Handy–Bessis bounds for the well 0.25x⁶ + 0.1x² − 6x

A particle on the whole line has H = p² + V, with V = 0.25x⁶ + 0.1x² − 6x and ħ = 2m = 1. Bound the lowest level, E₀.

Bounds, including derived ones, are rounded outwards (lower ones down, upper ones up). Widths come from the printed numbers.

The lowest state has no node, so μₜ = ∫xᵗψ dx are the moments of a positive measure. For a test function h, (H − E)h = R with
  R = −h″ + (0.25x⁶ + 0.1x² − 6x − E)h.
At E = E₀, ∫Rψ dx = 0. Taking h = xᵗ gives
  0.25μₜ₊₆ + 0.1μₜ₊₂ − 6μₜ₊₁ − Eμₜ − t(t − 1)μₜ₋₂ = 0
With μ₀ = 1, in terms of E, μ₁, μ₂, μ₃, μ₄ and μ₅,
  μ₆ = 4E + 24μ₁ − 0.4μ₂
  μ₇ = 4Eμ₁ + 24μ₂ − 0.4μ₃
  μ₈ = 8 + 4Eμ₂ + 24μ₃ − 0.4μ₄
  μ₉ = 24μ₁ + 4Eμ₃ + 24μ₄ − 0.4μ₅

Their Hankel matrix must be positive. For instance,
  μ₄μ₆ − μ₅² = 4Eμ₄ + 24μ₁μ₄ − 0.4μ₂μ₄ − μ₅² ≥ 0
  μ₆μ₈ − μ₇² = 32E + 192μ₁ − 3.2μ₂ + 16E²μ₂ + 96Eμ₃ − 1.6Eμ₄ − 16E²μ₁² − 96Eμ₁μ₂ + 576μ₁μ₃ + 3.2Eμ₁μ₃ − 9.6μ₁μ₄ − 576μ₂² − 1.6Eμ₂² + 9.6μ₂μ₃ + 0.16μ₂μ₄ − 0.16μ₃² ≥ 0
Where that fails, some h has R > 0, which the integral above forbids at E₀. At E = −5,
  h = x⁴ − 5x³ + 7x² − 3x + 3.3
  h″ = 12x² − 30x + 14
  R = 0.25x¹⁰ − 1.25x⁹ + 1.75x⁸ − 0.75x⁷ + 0.925x⁶ − 6.5x⁵ + 35.7x⁴ − 67.3x³ + 41.33x² − 4.8x + 2.5
R is positive, with minimum 0.30 at x ≈ 1.30. As h > 0 too, the local energy E + R/h exceeds E, and E₀ > −5 (Barta).
At E = −2.8,
  h = x⁸ − 3x⁷ − 5x⁶ + 13x⁵ + 18x⁴ − 15x³ − 16x² − 36x − 7
  h″ = 56x⁶ − 126x⁵ − 150x⁴ + 260x³ + 216x² − 90x − 32
  R = 0.25x¹⁴ − 0.75x¹³ − 1.25x¹² + 3.25x¹¹ + 4.6x¹⁰ − 10.05x⁹ + 16.3x⁸ + 13.9x⁷ − 147.95x⁶ + 52.9x⁵ + 288.8x⁴ − 209.6x³ − 45.5x² + 31.2x + 12.4
R is positive, with minimum 2.1 at x ≈ 1.66. Here h changes sign at x ≈ −0.209 and 2.15. Kept only where h < 0, so that hR < 0, the test function is a trial state of energy below E, so E₀ < −2.8.
The table has the best bounds found as more moments are used, each with an exactly checked h. Diagonalization guides the search for E. The interval's width is relative to the first excitation energy, E₁ − E₀ ≈ 5.12.

moments up to | matrix size | E₀ | width | seconds
x⁶ | 4 | ≥ −6.5 | — | 0.03
x⁸ | 5 | ≥ −6.5 | — | 0.03
x¹⁰ | 6 | ≥ −4.8 | — | 0.03
x¹² | 7 | [−4.1, −0.6] | 0.68 | 0.04
x¹⁴ | 8 | [−4.0, −2.95] | 0.21 | 0.05
x¹⁶ | 9 | [−3.50, −2.96] | 0.11 | 0.05
x²⁰ | 11 | [−3.39, −3.299] | 0.018 | 0.08
x²⁴ | 13 | [−3.328, −3.314] | 0.0027 | 0.1
x²⁸ | 15 | [−3.3227, −3.3205] | 4.3×10⁻⁴ | 0.2
x³² | 17 | [−3.32221, −3.32189] | 6.3×10⁻⁵ | 0.2
x⁴⁰ | 21 | [−3.3219786, −3.3219723] | 1.2×10⁻⁶ | 0.4

Any positive factor may multiply both the measure and the test function, which changes the recursion. With moments up to x²⁰, and factors scaled to the diagonalized state's size:

factor | E₀ | width
exp(−0.08x²) | [−3.372, −3.302] | 0.014
exp(−0.2x²) | [−3.353, −3.298] | 0.011
exp(−0.5x²) | [−3.330, −3.297] | 0.0064
exp(−0.02x⁴) | [−3.346, −3.313] | 0.0064
exp(−0.05x⁴) | [−3.3253, −3.3191] | 0.0012
exp(−0.1x⁴) | [−3.32218, −3.32148] | 1.4×10⁻⁴

With the factor exp(−0.1x⁴),
  R = −h″ + 0.8x³h′ + (0.09x⁶ + 1.3x² − 6x − E)h
  0.09μₜ₊₆ + 0.1(8t + 13)μₜ₊₂ − 6μₜ₊₁ − Eμₜ − t(t − 1)μₜ₋₂ = 0
At E = −3.36,
  h = x⁶ − 1.6x⁵ − 7x⁴ + x³ + 22.5x² + 27.4x + 13.6
  h′ = 6x⁵ − 8x⁴ − 28x³ + 3x² + 45x + 27.4
  h″ = 30x⁴ − 32x³ − 84x² + 6x + 45
  R = 0.09x¹² − 0.144x¹¹ − 0.63x¹⁰ + 0.09x⁹ + 8.125x⁸ − 12.014x⁷ − 17.316x⁶ + 40.324x⁵ + 5.73x⁴ − 42.1x³ + 12.88x² + 4.464x + 0.696
R is positive, with minimum 0.19 at x ≈ 1.02. Also h > 0, so E₀ > −3.36.
At E = −3.312,
  h = x⁸ − 3x⁷ − 10x⁶ + 23x⁵ + 64x⁴ − 23x³ − 194x² − 253.7x − 115.6
  h′ = 8x⁷ − 21x⁶ − 60x⁵ + 115x⁴ + 256x³ − 69x² − 388x − 253.7
  h″ = 56x⁶ − 126x⁵ − 300x⁴ + 460x³ + 768x² − 138x − 388
  R = 0.09x¹⁴ − 0.27x¹³ − 0.9x¹² + 2.07x¹¹ + 13.46x¹⁰ − 28.77x⁹ − 57.148x⁸ + 149.131x⁷ + 50.476x⁶ − 266.924x⁵ + 87.368x⁴ + 95.054x³ − 38.608x² − 8.6544x + 5.1328
R is positive, with minimum 0.23 at x ≈ 1.18. Here h changes sign at x ≈ −0.954 and 2.84, so E₀ < −3.312.

moments up to | E₀ with this factor | width | seconds
x⁶ | ≥ −5.2 | — | 0.03
x⁸ | [−4.4, 6.3] | 2.1 | 0.04
x¹⁰ | [−3.9, −3.05] | 0.17 | 0.04
x¹² | [−3.348, −3.17] | 0.035 | 0.05
x¹⁴ | [−3.340, −3.315] | 0.0049 | 0.06
x¹⁶ | [−3.3249, −3.3176] | 0.0014 | 0.06
x²⁰ | [−3.32218, −3.32148] | 1.4×10⁻⁴ | 0.09
x²⁴ | [−3.321991, −3.321942] | 9.6×10⁻⁶ | 0.1
x²⁸ | [−3.3219775, −3.3219737] | 7.4×10⁻⁷ | 0.2
x³² | [−3.32197651, −3.32197622] | 5.7×10⁻⁸ | 0.2

Let E* be the lowest level for V = 0.25x⁶ + 0.05x² − 6x. With test functions exp(−0.1x⁴) h,
  R = −h″ + 0.8x³h′ + (0.09x⁶ + 1.25x² − 6x − E)h
  0.09μₜ₊₆ + 0.05(16t + 25)μₜ₊₂ − 6μₜ₊₁ − Eμₜ − t(t − 1)μₜ₋₂ = 0
  μ₆ = (100E + 600μ₁ − 125μ₂)/9
  μ₇ = (100Eμ₁ + 600μ₂ − 205μ₃)/9
  μ₈ = (200 + 100Eμ₂ + 600μ₃ − 285μ₄)/9
At E = −3.42,
  h = x⁶ − 2x⁵ − 5.4x⁴ + 1.4x³ + 19x² + 23.3x + 11.3
  h′ = 6x⁵ − 10x⁴ − 21.6x³ + 4.2x² + 38x + 23.3
  h″ = 30x⁴ − 40x³ − 64.8x² + 8.4x + 38
  R = 0.09x¹² − 0.18x¹¹ − 0.486x¹⁰ + 0.126x⁹ + 7.76x⁸ − 14.403x⁷ − 7.593x⁶ + 30.67x⁵ − 2.718x⁴ − 21.447x³ + 4.105x² + 3.486x + 0.646
R is positive, with minimum 0.035 at x ≈ 0.955. Also h > 0, so E* > −3.42.
At E = −3.2,
  h = x⁶ − 20x⁵ + 130x⁴ − 320x² − 440x − 140
  h′ = 6x⁵ − 100x⁴ + 520x³ − 640x − 440
  h″ = 30x⁴ − 400x³ + 1560x² − 640
  R = 0.09x¹² − 1.8x¹¹ + 11.7x¹⁰ − 22.75x⁸ − 150.6x⁷ + 689.1x⁶ − 844x⁵ − 526x⁴ + 1418x³ − 119x² − 568x + 192
R is positive, with minimum 5.2 at x ≈ 0.528. Here h changes sign at x ≈ −0.455 and 2.45, so E* < −3.2.
Moments up to x³² put E* in [−3.38884356, −3.38884328], and E* − E₀ in [−0.06686734, −0.06686677].